The monomer–dimer gas on a two-dimensional net with coordination 4, 5, 6 and 7

The infinite net has sites A, B, C and D in each cell (r₁,r₂). The bonds are A–A(0,1), A–B, A–D(−1,−1), A–D(−1,1), B–B(0,1), B–C, C–C(0,1), C–D, C–D(0,−1), C–D(0,1), D–D(0,1) and their translates, where a bare letter means cell 0. Dimers cover bonds, no two sharing a site, with activity z = 2. Bound the pressure p = lim (ln Z)/N per site.

Bounds are rounded outwards (lower ones down, upper ones up), and the gaps between them come from the printed numbers.

By Heilmann–Lieb the matching polynomial's roots are real, with squares x ≤ 4(7 − 1) = 24. So p is the mean of g(x) = ½ ln(1 + 2x), whose derivatives alternate in sign. By Godsil, ⟨xᵏ⟩ counts closed walks of length 2k on the tree of self-avoiding paths.

From A, the paths of 1, 2, … steps number 5, 23, 111, 486, 2066, and the closed walks of 2, 4, … steps 5, 5² + 2×4 + 3 + 2×6 = 48, 5³ + 2×5×23 + 2×4² + 3² + 2×6² + 111 = 579, then 7869 and 114762.
From B, the paths of 1, 2, … steps number 4, 15, 72, 342, 1530, and the closed walks of 2, 4, … steps 4, 4² + 4 + 2×3 + 5 = 31, 4³ + 2×4×15 + 4² + 2×3² + 5² + 72 = 315, then 3780 and 50623.
From C, the paths of 1, 2, … steps number 6, 31, 140, 592, 2454, and the closed walks of 2, 4, … steps 6, 6² + 3 + 2×5 + 3×6 = 67, 6³ + 2×6×31 + 3² + 2×5² + 3×6² + 140 = 895, then 12986 and 197343.
From D, the paths of 1, 2, … steps number 7, 35, 155, 642, 2614, and the closed walks of 2, 4, … steps 7, 7² + 2×4 + 3×5 + 2×6 = 84, 7³ + 2×7×35 + 2×4² + 3×5² + 2×6² + 155 = 1167, then 17331 and 267234.
With four rings of 3 bonds per cell, the mean first departs from that on the tree of all non-reversing paths at k = 3: 745 − 6×4/4 = 739.

For k = 0, 1, …, the moments mₖ = ⟨xᵏ⟩ begin 1, 11/2, 115/2, 739, 20983/2, 314981/2, 2446523, 77742977/2. The means of (24 − x)xᵏ begin 37/2, 149/2, 641, 14489/2, 188611/2, 1333249.

A Gauss, Radau or Lobatto rule replaces the spectrum by a few weighted nodes with the same moments up to order K, fixing none, one or both ends of x's range as nodes. The others are the roots of a polynomial that is orthogonal under the weight which vanishes at those ends. The rule integrates a Hermite interpolant of g, whose remainder has one sign, so rules with a node at 0 give lower bounds and the others upper bounds.
K = 1: Lobatto gives (37/48) g(0) + (11/48) g(24), so p ≥ 0.445.
   Gauss gives g(11/2), so p ≤ 1.243.
K = 2: Radau gives (109/230) g(0) + (121/230) g(115/11), so p ≥ 0.811.
   Radau gives 0.9263 g(149/37) + (109/1478) g(24) ≈ 1.020 + 0.144, so p ≤ 1.164.
K = 3: Lobatto gives 0.4101 g(0) + 0.5624 g(1282/149) + 0.02754 g(24) ≈ 0 + 0.8160 + 0.0536, so p ≥ 0.869.
   Gauss, from the roots of 109x² − 1691x + 3033, gives 0.6984 g(2.070) + 0.3016 g(13.44) ≈ 0.572 + 0.502, so p ≤ 1.074.
K = 4: Radau, from the roots of 1011x² − 20281x + 76187, gives 0.2989 g(0) + 0.5030 g(5.006) + 0.1981 g(15.05) ≈ 0 + 0.603 + 0.340, so p ≥ 0.943.
   Radau, from the roots of 8411x² − 115025x + 171779, gives 0.6422 g(1.706) + 0.3477 g(11.97) + 0.01010 g(24) ≈ 0.477 + 0.559 + 0.020, so p ≤ 1.056.
K = 5: Lobatto, from the roots of 171779x² − 3176047x + 10622727, gives 0.2746 g(0) + 0.4902 g(4.384) + 0.23172 g(14.105) + 0.003433 g(24) ≈ 0 + 0.5586 + 0.3910 + 0.0067, so p ≥ 0.956.
   Gauss, from the roots of 22774x³ − 555575x² + 3247737x − 2746977, gives 0.4968 g(1.015) + 0.3567 g(7.474) + 0.1465 g(15.91) ≈ 0.275 + 0.494 + 0.256, so p ≤ 1.025.

Gaps are relative to the last row's midpoint, p ≈ 0.997, and K = 9 is skipped.
K | p ≥ | p ≤ | gap/p
6 | 0.978 | 1.020 | 4.2%
7 | 0.982 | 1.009 | 2.7%
8 | 0.990 | 1.007 | 1.7%
10 | 0.9945 | 1.0014 | 0.69%
11 | 0.9951 | 0.9997 | 0.46%
These rules and 11 exact moments took 2 s. The Mayer series begins 11/2 − 115/2 + 2956/3 − 20983 ≈ −20050, with growing terms. Over a range of z, K = 8 gives:
z | p ≥ | p ≤
1/2 | 0.53593 | 0.53678
1 | 0.7484 | 0.7532
2 | 0.990 | 1.007
4 | 1.251 | 1.292
8 | 1.525 | 1.601
20 | 1.896 | 2.034

The covered share of the sites is ρ = ⟨zx/(1 + zx)⟩. Its derivatives in x alternate too, and the rules without the top node are Padé approximants. These are the first few.
ρ ≤ 11z/(2 + 11z) ≤ 0.9167
ρ ≥ 121z/(22 + 230z) ≥ 0.5020
ρ ≤ (1199z + 6066z²)/(218 + 3382z + 6066z²) ≤ 0.8533
ρ ≥ (11121z + 106826z²)/(2022 + 40562z + 152374z²) ≥ 0.6490
ρ ≤ (250514z + 3492315z² + 5493954z³)/(45548 + 1111150z + 6495474z² + 5493954z³) ≤ 0.8092
K = 11 gives 0.744 ≤ ρ ≤ 0.763. The Bethe approximation, which ignores rings, gives p ≈ 0.9976, and that is not excluded by the bounds.